A moment hierarchy for spins 1/2 on a polyhedron of 4 triangles, 4 quadrilaterals, 8 pentagons and 2 hexagons

All 24 sites have spin s = 1/2. H = Σ J Sᵢ·Sⱼ over 40 bonds:
J = 1 on the path 1–2–…–24, 1–3, 1–13, 2–11, 4–10, 4–13, 5–22, 6–8, 7–10, 9–19, 9–22, 12–16, 12–18, 14–23, 15–17, 18–23, 20–24, 21–24
It has 1.7×10⁷ states and 8 site symmetries. Enclose its ground-state energy E₀.

Bounds are rounded outwards (lower ones down, upper ones up). Gaps and percentages come from the printed bounds.

Luttinger–Tisza. As a matrix, J + diag(μ) ⪰ 0 for μ = 2.03 on {1,3,7,8,16,17,21,24}, 1.55 on {2,6,15,20}, 3.17 on {4,9,10,12,13,18,22,23} and 2.98 on {5,11,14,19}. Then H + ½Σ μSᵢ² is a sum of squares, and E₀ ≥ −½Σ μ s(s+1) = −½(8×2.03×0.75 + 4×1.55×0.75 + 8×3.17×0.75 + 4×2.98×0.75) ≥ −22.395. With s² instead, unentangled states have ⟨H⟩ ≥ −7.465.

Or split H into solvable pieces and their symmetry images, and add up the minima. S(A) sums the spins on the sites A:
  0.5 S₄·S(3,10,13) ≥ −0.5×(1/2)×(3/2 + 1) = −0.625 [8 images]
  0.5 S(1,2,3)² ≥ 0.5×(1/2)×(3/2) = 0.375; likewise S(6,7,8)², S(15,16,17)² and S(20,21,24)²
  0.5 S₄·S(3,5) ≥ −0.5×(1/2)×(1 + 1) = −0.5 [8 images]
  0.5 S₅·S(4,6) ≥ −0.5×(1/2)×(1 + 1) = −0.5 [8 images]
Pairs in several pieces get their full J: 2×0.5 = 1 on 1–13, 2–11, 4–5, 4–10, 4–13 (and pairs equivalent by symmetry). Subtract the squares' s(s+1) terms, 6×0.75 = 4.5. So E₀ ≥ −8×0.625 + 4×0.375 − 8×0.5 − 8×0.5 − 4.5 = −16. Luttinger–Tisza's optimum would make 0.5 S(1,2,3)² ≈ 0.08, below its minimum.

Singlets on 1–13, 2–3, 4–10, 5–22, 6–7, 8–9, 11–12, 14–15, 16–17, 18–23, 19–20, 21–24 give E₀ ≤ −12×0.75 = −9.

Matrix-product states of spin 0 keeping 10, 30, 100 and 300 multiplets (6 s) certify E₀ ≤ −12.079, −12.199, −12.210 and −12.211. From below, minimize ⟨H⟩ over moments that obey ⟨O†O⟩ ≥ 0 for O in a growing span of operators, and two commutator conditions that any ground state meets. Quadratics are Sᵢ·Sⱼ, Sᵢ×Sⱼ and the symmetric traceless tensors SᵢᵃSⱼᵇ. Gaps are relative to the best trial energy, −12.211:
  the identity and the 24 spins, which is Luttinger–Tisza with the best μ (43 moments, <0.1 s): E₀ ≥ −22.345, gap 83%
  + quadratics on the 40 bonds (336 moments, 0.3 s): E₀ ≥ −13.326, gap 9.1%
  + quadratics on 116 pairs within distance 2 (1861 moments, 6 s): E₀ ≥ −12.928, gap 5.9%
  + ⟨[H, Sᵢ·Sⱼ×Sₖ]⟩ = 0 on connected sites (1861 moments, 4 s): E₀ ≥ −12.899, gap 5.6%
  + ⟨[O†, [H, O]]⟩ ≥ 0 on bonds (1861 moments, 5 s): E₀ ≥ −12.798, gap 4.8%
So −0.5333 ≤ E₀/24 ≤ −0.5087. Entanglement gains at least −7.465 + 12.211 = 4.746, and the enclosure's width, 0.587, is 12% of that.

The quadratics gain 9.417 in reaching −12.928. That bound falls to −13.008 (under 1% of the gain lost) without Sᵢ·Sⱼ, falls to −13.212 (3% of the gain lost) without Sᵢ×Sⱼ and falls to −12.942 (under 1% of the gain lost) without the tensors.

Uncertified mean ⟨Sᵢ·Sⱼ⟩ in the last relaxation (trial state in brackets), for 64 of the 276 pairs:
  distance 1: −0.132 (−0.055) on 8 pairs like 1–2, −0.392 (−0.453) on 4 pairs like 1–3, −0.453 (−0.477) on 8 pairs like 1–13, −0.550 (−0.628) on 4 pairs like 2–11, −0.279 (−0.202) on 8 pairs like 4–5, −0.186 (−0.111) on 4 pairs like 4–10, −0.343 (−0.392) on 4 pairs like 4–13
  distance 2: 0.210 (0.227) on 8 pairs like 1–4
  distance 3: −0.105 (−0.078) on 8 pairs like 1–5
  distance 4: 0.065 (0.081) on 8 pairs like 1–6
The pieces' gap of 31% arises as the trial state's unrounded correlations give 0.5 S₄·S(3,10,13) ≈ −0.49 against −0.625, 0.5 S(1,2,3)² ≈ 0.56 against 0.375, 0.5 S₄·S(3,5) ≈ −0.34 against −0.5 and 0.5 S₅·S(4,6) ≈ −0.42 against −0.5.

With ⟨H⟩ at most the trial energy, quadratics and commutators certify that in any ground state ⟨Sᵢ·Sⱼ⟩, averaged over the 8 pairs like 1–2, is in [−0.328, 0.01], which leaves its sign open. Likewise S(S+1) ≤ 8.7, so the total spin is at most 2.